Ground-state bootstrap of a loop of five Josephson junctions

Superconducting islands 1, 2, 3 and 4 and the ground, 0, are joined by the junctions 1–2 (area 0.5), 1–4, 2–0 (area 0.5), 3–0 and 3–4 (flux phase π). A junction of the default area, 1, has capacitance C and Josephson energy 1, in units of e²/2C. A further capacitance C joins 1–2. H = 4nᵀc⁻¹n + V, where c is the capacitance matrix in units of C, nⱼ = −i ∂/∂φⱼ counts Cooper pairs, with no cut-off, and
  V = −0.5 cos φ₂ − cos φ₃ − cos(φ₁ − φ₄) − 0.5 cos(φ₁ − φ₂) + cos(φ₃ − φ₄).
Bound the ground energy E₀ on both sides.

Bounds, including derived ones, are rounded outwards (lower ones down, upper ones up). Gaps and growth factors come from the printed numbers.

Here c = [2.5, −1.5, 0, −1; −1.5, 2, 0, 0; 0, 0, 2, −1; −1, 0, −1, 2], so the charging energy is (96n₁² + 144n₁n₂ + 64n₁n₃ + 128n₁n₄ + 88n₂² + 48n₂n₃ + 96n₂n₄ + 56n₃² + 88n₃n₄ + 88n₄²)/17. The ground state is invariant under (φ₁, φ₂, φ₃, φ₄) → (−φ₁, −φ₂, −φ₃, −φ₄). For an angle θ, write i[H, θ] = 2κm with [θ, m] = i, and V′ = i[m, V]. The stationarity of m sin tθ is the recursion 2κt⟨m cos tθ m⟩ = ⟨V′ sin tθ⟩ − ½κt³⟨cos tθ⟩. For instance, at t = 1:
  θ = φ₁ − φ₄: κ = 56/17, m = (8n₁ + 6n₂ − 3n₃ − 6n₄)/14, V′ = (3 sin φ₂ − 3 sin φ₃ + 14 sin(φ₁ − φ₄) + sin(φ₁ − φ₂) − 3 sin(φ₃ − φ₄))/14
    ⟨m cos θ m⟩ = (238 − 784⟨cos(φ₁ − φ₄)⟩ − 51⟨cos(φ₁ − φ₃)⟩ + 17⟨cos(φ₂ − φ₄)⟩ − 51⟨cos(φ₁ + φ₂ − φ₄)⟩ + 51⟨cos(φ₁ + φ₃ − φ₄)⟩ − 51⟨cos(φ₁ − φ₃ − φ₄)⟩ + 51⟨cos(φ₁ − φ₂ − φ₄)⟩ − 238⟨cos(2φ₁ − 2φ₄)⟩ − 17⟨cos(2φ₁ − φ₂ − φ₄)⟩ + 51⟨cos(φ₁ + φ₃ − 2φ₄)⟩)/3136
  θ = φ₁ − φ₂: κ = 40/17, m = 0.6n₁ − 0.4n₂ + 0.2n₃ + 0.4n₄, V′ = −0.2 sin φ₂ + 0.2 sin φ₃ + 0.2 sin(φ₁ − φ₄) + 0.5 sin(φ₁ − φ₂) + 0.2 sin(φ₃ − φ₄)
    ⟨m cos θ m⟩ = (85 + 34⟨cos φ₁⟩ − 400⟨cos(φ₁ − φ₂)⟩ + 34⟨cos(φ₂ − φ₄)⟩ − 34⟨cos(φ₁ − φ₂ + φ₃)⟩ + 34⟨cos(φ₁ − φ₂ − φ₃)⟩ − 34⟨cos(φ₁ − 2φ₂)⟩ − 34⟨cos(2φ₁ − φ₂ − φ₄)⟩ − 85⟨cos(2φ₁ − 2φ₂)⟩ − 34⟨cos(φ₁ − φ₂ + φ₃ − φ₄)⟩ + 34⟨cos(φ₁ − φ₂ − φ₃ + φ₄)⟩)/1600

For a real periodic F, H is the local energy ε = (H exp F)/exp F plus a positive form in the operators ∂ⱼ − ∂ⱼF. Take
  F = 0.08 cos φ₂ + 0.24 cos φ₃ + 0.24 cos(φ₁ − φ₄) + 0.17 cos(φ₁ − φ₂) − 0.24 cos(φ₃ − φ₄)
  ∂₁F = −0.24 sin(φ₁ − φ₄) − 0.17 sin(φ₁ − φ₂)
  ∂₂F = −0.08 sin φ₂ + 0.17 sin(φ₁ − φ₂)
  ∂₃F = −0.24 sin φ₃ + 0.24 sin(φ₃ − φ₄)
  ∂₄F = 0.24 sin(φ₁ − φ₄) − 0.24 sin(φ₃ − φ₄)
  ε = (−14245 − 544 cos φ₁ − 3650 cos φ₂ − 8900 cos φ₃ + 1728 cos φ₄ − 8900 cos(φ₁ − φ₄) + 1728 cos(φ₁ − φ₃) − 4250 cos(φ₁ − φ₂) + 704 cos 2φ₂ + 1152 cos(φ₂ + φ₃) − 816 cos(φ₂ − φ₄) − 1152 cos(φ₂ − φ₃) + 4032 cos 2φ₃ + 8900 cos(φ₃ − φ₄) + 1152 cos(φ₁ + φ₂ − φ₄) − 1728 cos(φ₁ + φ₃ − φ₄) + 1728 cos(φ₁ − φ₃ − φ₄) + 816 cos(φ₁ − φ₂ + φ₃) − 1152 cos(φ₁ − φ₂ − φ₄) − 816 cos(φ₁ − φ₂ − φ₃) + 544 cos(φ₁ − 2φ₂) + 1152 cos(φ₂ + φ₃ − φ₄) − 1152 cos(φ₂ − φ₃ + φ₄) − 1728 cos(2φ₃ − φ₄) + 4032 cos(2φ₁ − 2φ₄) + 816 cos(2φ₁ − φ₂ − φ₄) + 1445 cos(2φ₁ − 2φ₂) − 1728 cos(φ₁ + φ₃ − 2φ₄) + 816 cos(φ₁ − φ₂ + φ₃ − φ₄) − 816 cos(φ₁ − φ₂ − φ₃ + φ₄) + 4032 cos(2φ₃ − 2φ₄))/42500
A sum of squares proves ε ≥ −0.89, so E₀ ≥ −0.89.

At level L, an operator O combines products of up to L of V's exponentials, and of up to L − 1 with one nⱼ. Every state has ⟨O†O⟩ ≥ 0, and the ground state is stationary and has ⟨O†[H, O]⟩ ≥ 0 too. The least and greatest ⟨H⟩ that they allow bound E₀, by exactly checked semidefinite duals. The gap is from the lower bound to the best trial energy, relative to the energy gained from V, −E₀ ≈ 0.513.

L | operators | lower, from ⟨O†O⟩ alone | lower | upper | gap | seconds
1 | 15 | −0.989 | −0.643 | none | 0.25 | 0.1
2 | 105 | −0.5223 | −0.5136 | 2.063 | 0.0021 | 170

Trial states give E₀ ≤ −0.178 (a product state) and E₀ ≤ −0.5125 (all |nⱼ| ≤ 6). The bootstrap's upper bound can't pass about 0.60, the ground energy with n shifted by (0, 0.5, 0.5, 0), whose commutators are the same. With constraints left out at level 2:

restriction | lower | distance from the best trial energy grows by
no product of two exponentials | −0.551 | ×35
no new operator uses φ₁ − φ₄ | −0.530 | ×16
no new operator uses φ₂ | −0.5194 | ×6.3

The constraints bound other means too. The last two columns are uncertified.

mean of | certified at level 2, with ⟨H⟩ ≤ the trial energy | an optimum of ⟨O†O⟩ ≥ 0 at level 1 | product state
cos(φ₁ − φ₂) | [0.192, 0.209] | 0.40 | −0.00016
cos(φ₁ − φ₄) | [0.273, 0.292] | 0.44 | 0 within 10⁻⁴

With a flux phase of 0 on junction 3–4 instead, level 2 and a trial state put E₀ in [−0.5238, −0.5222], lower by at least 0.0086. Second-order perturbation theory gives −0.5326, which is provably too low.